An electron in a layer with a Coulomb-like wall potential and an electric field: local-energy bounds

In effective atomic units, H = −½ d²/dz² − 0.5/z + 0.01z − 0.125/(10 − z) acts in the 1D continuum region 0 < z < 10, with ψ = 0 on both walls. The electric force is 0.01, towards the left wall. Bound E, the lowest level, from both sides.

Bounds are rounded outwards (lower ones down, upper ones up). Gaps come from the printed numbers.

Put z = 10x and write ψ = f(x). On 0 < x < 1,
  Hf = [−(2x − 2x²)f″ − (20 − 15x − 40x² + 40x³)f]/(400x − 400x²).
The boundary conditions are f(0) = 0 and f(1) = 0. If f > 0 inside, E lies between the extremes of the local energy e = Hf/f (Barta). For e to stay finite, f needs f″(0) = −10f′(0) and f″(1) = (5/2)f′(1).

For f = a₀ + a₁x + a₂x² + a₃x³ + a₄x⁴ that means a₀ = 0, 5a₁ + a₂ = 0, a₀ + a₁ + a₂ + a₃ + a₄ = 0 and 5a₁ + 6a₂ + 3a₃ − 4a₄ = 0, so f = 7x − 35x² + 41x³ − 13x⁴ = x(1 − x)(7 − 28x + 13x²). It has a zero between 0 and 1/2, since f(1/2) = −15/16, and gives no bound.

Degree 9 allows:
  f = x(1 − x)(81 − 324x + 626x² − 735x³ + 560x⁴ − 270x⁵ + 74x⁶ − 8x⁷) = 81x − 405x² + 950x³ − 1361x⁴ + 1295x⁵ − 830x⁶ + 344x⁷ − 82x⁸ + 8x⁹,
  f′ = 81 − 810x + 2850x² − 5444x³ + 6475x⁴ − 4980x⁵ + 2408x⁶ − 656x⁷ + 72x⁸,
  f″ = −810 + 5700x − 16332x² + 25900x³ − 24900x⁴ + 14448x⁵ − 4592x⁶ + 576x⁷,
  (400x − 400x²)·Hf = −3705x² + 22229x³ − 62434x⁴ + 109485x⁵ − 135111x⁶ + 124990x⁷ − 88536x⁸ + 46722x⁹ − 16920x¹⁰ + 3600x¹¹ − 320x¹²,
  e = (−3705 + 14819x − 29091x² + 36484x³ − 33052x⁴ + 22402x⁵ − 10680x⁶ + 2960x⁷ − 320x⁸)/(32400 − 129600x + 250400x² − 294000x³ + 224000x⁴ − 108000x⁵ + 29600x⁶ − 3200x⁷).
Expand both polynomials in x^j(1 − x)^(8 − j):
j | numerator | denominator | ratio
0 | −3705 | 32400 | −0.11435
1 | −14821 | 129600 | −0.11436
2 | −29098 | 250400 | −0.11621
3 | −34343 | 301200 | −0.11402
4 | −27682 | 242000 | −0.11439
5 | −15601 | 134400 | −0.11608
6 | −5852 | 51200 | −0.11430
7 | −1435 | 12400 | −0.11573
8 | −183 | 1600 | −0.11438
The denominators are positive, so f has no other zero and e is a weighted mean of the ratios. Rows 2 and 3 prove −0.11621 ≤ E ≤ −0.11402. Subdivision sharpens that to −0.11505 ≤ E ≤ −0.11435, with e least near x = 0.79.

The next level is Δ ≈ 0.167 higher. Polynomials fitted to flatten e about a numerical solution's energy, checked exactly, give:
degree | lower | upper | gap/Δ | seconds
6 | −0.153 | −0.067 | 0.51 | 0.009
8 | −0.1152 | −0.1141 | 0.0066 | 0.01
10 | −0.114756 | −0.114696 | 3.6e-4 | 0.01
12 | −0.1147266 | −0.1147254 | 7.2e-6 | 0.02
15 | −0.1147259769 | −0.1147259742 | 1.6e-8 | 0.03

At E ≈ −0.1147 the eigenfunction's series begins x − 5x² + 11.7x³ − 16.8x⁴ + 15.9x⁵, and f/81 begins x − 5x² + 11.7x³ − 16.8x⁴ + 16.0x⁵. The printed f of degree 9 has ⟨z⟩ ≈ 2.729, against 2.732 for the eigenfunction (both uncertified). Its bounds are 0.0042 Δ apart, while its mean energy is only 6.2e-7 Δ above E (from unrounded values).

The lowest level of H + gz is concave in g, with slope ⟨z⟩. Local-energy bounds put it above −0.11445294 at g = 0.0001, above −0.11499927 at g = −0.0001 and below −0.11472597 at g = 0. The two chords give 2.7303 ≤ ⟨z⟩ ≤ 2.7330.